Can HeH₁₀¹¹⁺ as a centred pentagonal prism hold together at any size?

Nucleus 1 (charge 2) is at (0,0,0); nuclei 2–6 (charge 1) are at height z = a, 0.85a from the z axis, at azimuths 0°, 72°, …, 288°; nuclei 7–11 (charge 1) are at height z = −a, 0.85a from the z axis, at azimuths 0°, 72°, …, 288°. They are held fixed. An electron in ℝ³, at distances r₁, …, r₁₁ from them, has H = −½Δ − 2/r₁ − 1/r₂ − … − 1/r₁₁ in atomic units. Does its ground energy E(a), plus the nuclear repulsion, ever fall below He⁺'s −2? If the charges are multiplied by t, below which t* does some size fall under the scaled atom's −2t²?

Bounds are rounded outwards (lower ones down, upper ones up), with coefficients of −1/a² rounded up and sizes after "up to" rounded down. The gap comes from the printed bounds.

The point group D₅h makes the sites within {2–11} equivalent. The repulsion is u/a with u = 10/0.999 + 20/1.31 + 10/1.62 + 5/2 + 10/2.24 + 10/2.57, which with exact distances is between 42.2 and 42.3. So HeH₁₀¹¹⁺ can be bound only where B = a(−2 − E) exceeds u.

Large a. For any vector field F, ‖∇ψ + Fψ‖² ≥ 0 shows that E is above the least value of W = potential + ½div F − ½F². Take F radial, of size Z(1 − r²/(0.49a)²), within 0.49a of each nucleus Z, and zero elsewhere. There the other charges Z′, at distances xa, attract by at most Φ/a + Gr/a², with Φ = Σ Z′/x and G = Σ Z′/(x(x − 0.49)). So W ≥ −Z²/2 − Φ/a − Gr/a² + (Z²r²/2 − 2Zr)/(0.49a)². Minimizing over r leaves −Z²/2 − Φ/a − (2 + 0.2401G/Z)²/(0.4802a²). Outside, W is harmonic, and it jumps up on leaving a sphere, so it is no lower. With exact distances and Φ and G rounded up, E is above the least of these:
site 1: Φ = 10/1.31 ≈ 7.62 and G = 10/(1.31×0.822) ≈ 9.27, giving −2 − 7.62/a − 20.2/a²;
site 2: Φ = 2/0.999 + 2/1.31 + 2/1.62 + 1/2 + 2/2.24 + 2/2.57 ≈ 6.94 and G = 2/(0.999×0.509) + 2/(1.31×0.822) + 2/(1.62×1.13) + 1/(2×1.51) + 2/(2.24×1.75) + 2/(2.57×2.08) ≈ 8.1, giving −0.5 − 6.94/a − 32.5/a².

Small a. E rises with a (Lieb–Simon) from the united atom's −72, so B ≤ u up to a = 42.2/70 ≥ 0.6. Birman–Schwinger floors carry that on. They keep one shell of Sturmians a site, and overstate the attraction by giving all later shells the next one's strength, 1/2:
E(0.6) ≥ −24.6 covers a ≤ 42.2/22.6, so up to 1.8.
From 1.8 on, the large-a formula gives B ≤ 22.3 ≤ 42.2. So no size of this HeH₁₀¹¹⁺ is bound. It takes one step with one shell (9 ms) and one step with 2 shells (10 ms).

Charges times t, at size a/t, have t² times the energy and t³ times the repulsion, so t* = sup B/u. (Below it the cluster beats one atom and bare nuclei, though it may still break up in other ways.) The floors below use 16 shells. Between rows E rises, and a²E lies above its chord, being a minimum of functions linear in a. That gives a ceiling on B throughout the stretch from the row before. The last column, from Gaussians, is uncertified.
a | E ≥ | B ≤ | B ≤, throughout | B ≈
0.25 | −26.48 | 6.12 | 6.62 | 6.12
0.5 | −16.30 | 7.15 | 7.15 | 7.15
0.75 | −11.99 | 7.50 | 7.50 | 7.49
1 | −9.609 | 7.61 | 7.62 | 7.60
1.25 | −8.116 | 7.65 | 7.66 | 7.64
1.5 | −7.102 | 7.66 | 7.68 | 7.64
2 | −5.834 | 7.67 | 7.74 | 7.63
2.5 | −5.083 | 7.71 | 7.75 | 7.62
3 | −4.593 | 7.78 | 7.80 | 7.62
4 | −4.009 | 8.04 | 8.09 | 7.62
5 | −3.694 | 8.47 | 8.48 | 7.62
6 | −3.517 | 9.11 | 9.11 | 7.62
7.5 | −3.376 (large-a formula) | 10.32 | 10.32 | 7.62
Beyond 7.5, the large-a formula gives B ≤ 10.32. At a = 1.25 a Sturmian trial function has E ≤ −8.1, so B reaches 7.62. The ceiling 10.32 comes from 6 ≤ a ≤ 7.5, where B is really about 7.62, so most of the slack there is in the floors. So 7.62/42.3 ≤ t* ≤ 10.32/42.2, or t* is in [0.180, 0.245], a gap of 36% of the lower end.